Replacing the long-range repulsion in an acyclic C₁₁H₁₃ radical by a short-range lower bound

The molecule is C₁₁H₁₃, with the SMILES [CH2]C(C(=C)C=C)=C(C=C)C=C. Its 11 carbons, numbered in that order, have one π orbital each, and the 10 bonds are 1–2–3–4, 5–6, 7–8–9, 10–11, 2–7, 3–5 and 7–10. The Hamiltonian is H = −t Σ hᵢⱼ + U Σ nᵢ↑nᵢ↓ + Σ Vᵢⱼ(nᵢ − 1)(nⱼ − 1), where hᵢⱼ = Σσ (c†ᵢσ cⱼσ + h.c.) hops along a bond. Here t = 2.4 eV and U = 11.13 eV. The geometry is idealized as flat, with bonds of 1.4 Å and 120° angles; 1–2–3–4, 1–2–7–10, 2–3–5–6, 2–7–8–9 and 2–7–10–11 are trans. The last sum has each pair of atoms once. At r Å apart, Vᵢⱼ is the Mataga–Nishimoto form U/(1 + Ur/14.4) rounded to 0.01 eV, which at the shortest distances gives 5.35 eV at 1.40 Å, 3.87 eV at 2.425 Å and 3.52 eV at 2.80 Å.

E₀ is the lowest energy of this finite Pariser–Parr–Pople model with 11 π electrons. How much of the repulsion can a short-range model keep, while staying below it as an operator?

Bounds are rounded outwards (lower ones down, upper ones up), and the uniform repulsion W is rounded down. Errors come from the printed numbers.

Up to one-body terms the repulsion is ½Σᵢⱼ Vᵢⱼnᵢnⱼ, with Vᵢᵢ = U. Some of its rows are:
atom 1: 11.13, 5.35, 3.87, 2.88, 3.52, 2.62, 3.87, 3.52, 2.62, 2.88, 2.34
atom 2: 5.35, 11.13, 5.35, 3.87, 3.87, 2.88, 5.35, 3.87, 2.88, 3.87, 2.88
atom 3: 3.87, 5.35, 11.13, 5.35, 5.35, 3.87, 3.87, 2.88, 2.34, 3.52, 2.62
atom 4: 2.88, 3.87, 5.35, 11.13, 3.87, 3.52, 3.52, 2.62, 2.27, 3.87, 2.88
atom 5: 3.52, 3.87, 5.35, 3.87, 11.13, 5.35, 2.88, 2.34, 1.95, 2.62, 2.09
atom 6: 2.62, 2.88, 3.87, 3.52, 5.35, 11.13, 2.34, 1.95, 1.68, 2.27, 1.87

Put xᵢ = nᵢ − 1, so that Σxᵢ = 0; all eigenvalues below are on such neutral vectors. If V − W is positive semidefinite on them, dropping ½x·(V − W)x can only lower the energy. This is Onsager's argument, and it leaves the repulsion W and a one-body potential. The simpler model's ground state, tried in the full H, also gives an upper bound. A uniform on-site W can be as large as V's least eigenvalue, 4.532 eV, whose charge pattern is (0.21, −0.55, 0.45, −0.14, −0.23, 0.09, 0.49, −0.25, 0.08, −0.22, 0.07). With W = 4.53 eV, the dropped term's mean in H's numerical ground state is spread over V's eigenvectors as follows.

eigenvalue v | ⟨x²⟩ along it | ½(v − 4.53)⟨x²⟩
4.532 | 0.5221 | 0.001
4.832 | 0.5002 | 0.076
5.375 | 0.4550 | 0.192
5.497 | 0.4569 | 0.221
6.221 | 0.4081 | 0.345
7.021 | 0.2677 | 0.333
7.762 | 0.1235 | 0.200
9.465 | 0.1100 | 0.271
10.367 | 0.1113 | 0.325
15.337 | 0.0280 | 0.151

A small semidefinite program then chooses, for each of three ranges, a W that is positive semidefinite on neutral vectors and makes that mean nearly least, and V − W ⪰ 0 is checked exactly after rounding. The table has each entry where some W isn't 0.

atom or pair | V | W on-site | W up to one bond | W up to two bonds
1 | 11.13 | 6.71 | 6.92 | 6.76
2 | 11.13 | 3.69 | 5.89 | 7.10
3 | 11.13 | 4.50 | 5.81 | 6.31
4 | 11.13 | 5.31 | 6.40 | 5.71
5 | 11.13 | 3.79 | 6.68 | 6.06
6 | 11.13 | 6.74 | 7.56 | 8.17
7 | 11.13 | 4.64 | 6.08 | 7.51
8 | 11.13 | 4.16 | 6.67 | 7.16
9 | 11.13 | 6.37 | 7.21 | 7.53
10 | 11.13 | 4.81 | 6.39 | 6.71
11 | 11.13 | 5.53 | 6.98 | 6.60
1–2 | 5.35 | 0 | 0.87 | 1.32
2–3 | 5.35 | 0 | 0.69 | 1.46
2–7 | 5.35 | 0 | 0.77 | 1.75
3–4 | 5.35 | 0 | 0.68 | 0.43
3–5 | 5.35 | 0 | 0.83 | 0.82
5–6 | 5.35 | 0 | 1.57 | 1.46
7–8 | 5.35 | 0 | 0.87 | 1.81
7–10 | 5.35 | 0 | 0.92 | 1.53
8–9 | 5.35 | 0 | 1.63 | 1.83
10–11 | 5.35 | 0 | 1.37 | 1.25
1–3 | 3.87 | 0 | 0 | 0.37
1–7 | 3.87 | 0 | 0 | 0.53
2–4 | 3.87 | 0 | 0 | 0.26
2–5 | 3.87 | 0 | 0 | 0.20
2–8 | 3.87 | 0 | 0 | 0.32
2–10 | 3.87 | 0 | 0 | 0.43
3–6 | 3.87 | 0 | 0 | 0.24
3–7 | 3.87 | 0 | 0 | 0.37
4–5 | 3.87 | 0 | 0 | −0.45
7–9 | 3.87 | 0 | 0 | 0.76
7–11 | 3.87 | 0 | 0 | 0.49
8–10 | 3.87 | 0 | 0 | 0.23

Each interacting model's energy is certified by Barta's inequality in Lieb's cone of spin-reflection-positive states, in about 1.4 s. The best determinant found gives −16.085 eV, which is 2.310 eV above the last row's upper bound. Errors are measured from that bound, as shares of this correlation energy.

W | largest eigenvalue of V − W | dropped term's mean in H's state | Σ⟨nᵢ↑nᵢ↓⟩ in the simpler model | E₀ ≥ | E₀ ≤ | lower bound's error
none (Hartree) | 15.34 | 8.871 | 2.69 | −30.858 | −14.450 | 540%
uniform on-site | 10.81 | 2.115 | 1.77 | −20.793 | −18.061 | 104%
on-site | 10.30 | 1.457 | 1.66 | −20.025 | −18.193 | 71%
up to one bond | 6.81 | 0.641 | 1.57 | −19.073 | −18.355 | 29%
up to two bonds | 6.50 | 0.458 | 1.55 | −18.880 | −18.367 | 21%
all of V | 0.00 | 0.000 | 1.49 | −18.396 | −18.395 | –

Cutting V off in the fluctuations x, while keeping the one-body potential, isn't safe. Taking U alone or U and the bonds' Vᵢⱼ as W leaves least eigenvalues of −6.60 and −8.35 eV in V − W, and gives energies of about −12.540 and −18.419 eV, the first of which is above E₀.